Two-sided bounds on the ionization energies of oxygen difluoride

Oxygen difluoride, OF₂, lies in the yz plane, with z pointing from O along the bisector of its two equal bonds. It has O–F = 1.40 Å and ∠FOF = 104°. Ĥ is the Coulomb Hamiltonian of 20 electrons (6 more are frozen) in 12 orbitals: 3a₁² 2b₂² 4a₁² 1b₁² 5a₁² 3b₂² 1a₂² 4b₂² 6a₁² 2b₁² of Hartree–Fock (RHF) in cc-pVDZ, and the 2 virtual combinations closest to the STO-3G space. Its rounded integrals define a finite-basis problem, not the continuum one. Energies are in eV, with totals counted from E(RHF) = −273.464 Eh. The Fock levels are 3a₁ −47.91 (69% on F), 2b₂ −44.67 (94% on F), 4a₁ −35.03 (60% on O), 1b₁ −22.29 (59% on F), 5a₁ −21.79 (74% on F), 3b₂ −21.74 (69% on F), 1a₂ −19.62 (100% on F), 4b₂ −18.41 (96% on F), 6a₁ −17.66 (65% on F), 2b₁ −15.73 (60% on O), 7a₁ 5.13 (51% on F) and 5b₂ 6.38 (59% on O). Percentages are uncertified weights of orbitals on sets of like atoms and, below, of vectors in excitations i → a of the RHF determinant (only the largest are listed).

ψ is the lowest of 480 ¹A₁ states (in C₂v). Bound the vertical ionization energies I₁ ≤ I₂ ≤ …, counted within each symmetry, to ²B₁, ²A₁ and ²B₂ states of OF₂⁺ in the same orbitals, with trial spaces of up to n + 1 holes and n particles (1h, 2h1p, …) and sharp floors under higher levels. Bounds are rounded outwards. Widths are taken from the printed bounds; other table entries, intermediate steps and diagnostics use unrounded values.

As exceptions, the intervals for I + ε and comparisons between bounds come from the printed numbers. In the tables, the Ritz value θ₁ is an upper bound, and so is rounded up.

A converged Temple bound fixes ψ's energy at −3.4954. Counted from there, Ritz values θ_j are upper bounds on I_j. Let W be the Gram matrix of their residuals, with W₁₁ = σ₁². Let β_m be level m + 1, rounded down after an untimed diagonalization and proved by a Cholesky factorization, so that I_(m+1) ≥ β_m. If θ_m < β_m, the eigenvalues of the m×m matrix θ_j δ_jk − W_jk/√((β_m − θ_j)(β_m − θ_k)) are lower bounds on I₁ to I_m (Lehmann; Temple for m = 1).

²B₁ has 2106 states, beginning with 83% 2b₁ hole, 61% 1b₁ hole, 35% 4b₂ 2b₁ → 5b₂ and 39% 6a₁ 2b₁ → 7a₁, and β₁ = 18.10, β₂ = 18.91 and β₃ = 20.08. The bare 2b₁ hole has θ = 15.732 + 3.495, and 42% of its variance is from 2h1p terms; its largest part is 9.2% 1b₁ 3b₂ → 5b₂. At 4h3p, θ₁ = 12.996, θ₂ = 18.157, W₁₁ = 5.432, W₂₂ = 3.540 and |W₁₂| = 0.8839. Temple gives I₁ ≥ 12.996 − 5.432/(18.10 − 12.996) ≈ 11.93. For m = 2 the diagonal is 12.996 − 5.432/5.914 = 12.08 and 18.157 − 3.540/0.753 = 13.46, and the coupling 0.8839/√(5.914×0.753) = 0.419, so I₁ ≥ 11.96 and I₂ ≥ 13.57.
space | size | ms | θ₁ | σ₁ | I₁ ≥ (m = 1) | I₁ ≥ (m = 2) | I₁ ≥ (m = 3) | I₂ without β₁
1h | 2 | 14 | 19.23 | 15.7 | – | – | – | ≤ 25.79
2h1p | 44 | 24 | 15.71 | 10.6 | −30.98 | – | – | ≤ 20.94
3h2p | 388 | 33 | 13.30 | 5.01 | 8.07 | −144 | – | [8.88, 18.72]
4h3p | 1284 | 540 | 13.00 | 2.33 | 11.93 | 11.96 | 12.21 | [16.00, 18.16]
At 4h3p, m = 3 is 1.4 times as tight as Temple. At 3h2p, m = 2 is 30 times looser than Temple.

²A₁ has 2199 states, beginning with 77% 6a₁ hole, 67% 2b₁² → 7a₁, 67% 5a₁ hole and 69% 1a₂ 2b₁ → 5b₂, and β₁ = 17.27, β₂ = 19.16 and β₃ = 20.48. The bare 6a₁ hole has θ = 17.660 + 3.495, and 40% of its variance is from 2h1p terms; its largest part is 8.0% 3b₂² 6a₁ → 5b₂². At 4h3p, Temple gives I₁ ≥ 15.985 − 1.749²/(17.27 − 15.985) ≈ 13.60.
space | size | ms | θ₁ | σ₁ | I₁ ≥ (m = 1) | I₁ ≥ (m = 2) | I₁ ≥ (m = 3) | I₃ without β₂
1h | 4 | 27 | 21.16 | 13.8 | – | – | – | ≤ 38.53
2h1p | 62 | 30 | 18.43 | 10.5 | – | – | – | ≤ 21.68
3h2p | 442 | 49 | 16.22 | 4.29 | −1.28 | −95.93 | −12.51 | [12.62, 19.47]
4h3p | 1361 | 870 | 15.99 | 1.75 | 13.60 | 14.67 | 15.29 | [17.04, 19.21]
At 4h3p, m = 3 is 3.4 times as tight as Temple.

²B₂ has 2184 states, beginning with 76% 4b₂ hole, 64% 2b₁² → 5b₂, 76% 1a₂ 2b₁ → 7a₁ and 68% 3b₂ hole, and β₁ = 17.82, β₂ = 19.76 and β₃ = 20.37. The bare 4b₂ hole has θ = 18.410 + 3.495, and 38% of its variance is from 2h1p terms; its largest part is 9.6% 3b₂ 4b₂ 6a₁ → 7a₁ 5b₂. At 3h2p, Temple gives I₁ ≥ 16.249 − 4.757²/(17.82 − 16.249) ≈ 1.84.
space | size | ms | θ₁ | σ₁ | I₁ ≥ (m = 1) | I₁ ≥ (m = 2) | I₁ ≥ (m = 3)
1h | 3 | 26 | 21.91 | 14.6 | – | – | –
2h1p | 61 | 25 | 18.56 | 10.7 | – | – | –
3h2p | 437 | 46 | 16.25 | 4.76 | 1.84 | −128 | –
4h3p | 1356 | 1200 | 15.95 | 1.83 | 14.15 | 15.06 | 12.06
At 4h3p, m = 2 is 2.0 times as tight as Temple. At 3h2p, m = 2 is 10 times looser than Temple.

The best bounds, including those from β, compare with Koopmans' theorem (ε is the Fock level, as rounded) as follows, for the distinct tabulated levels enclosed to within 2 eV:
state | largest part | I | width/I | Koopmans' −ε | I + ε
1 ²B₁ | 83% 2b₁ hole | [12.21, 13.00] | 6.3% | 15.73 | [−3.52, −2.73]
1 ²B₂ | 76% 4b₂ hole | [15.06, 15.95] | 5.7% | 18.41 | [−3.35, −2.46]
1 ²A₁ | 77% 6a₁ hole | [15.29, 15.99] | 4.5% | 17.66 | [−2.37, −1.67]
2 ²B₁ | 61% 1b₁ hole | [18.10, 18.16] | 0.33% | 22.29 | [−4.19, −4.13]
3 ²A₁ | 67% 5a₁ hole | [19.16, 19.21] | 0.26% | 21.79 | [−2.63, −2.58]

So 2 ²B₁ lies at least 1.00 eV below 3 ²A₁, against Koopmans' order. The order of 1 ²B₂ and 1 ²A₁ is not decided.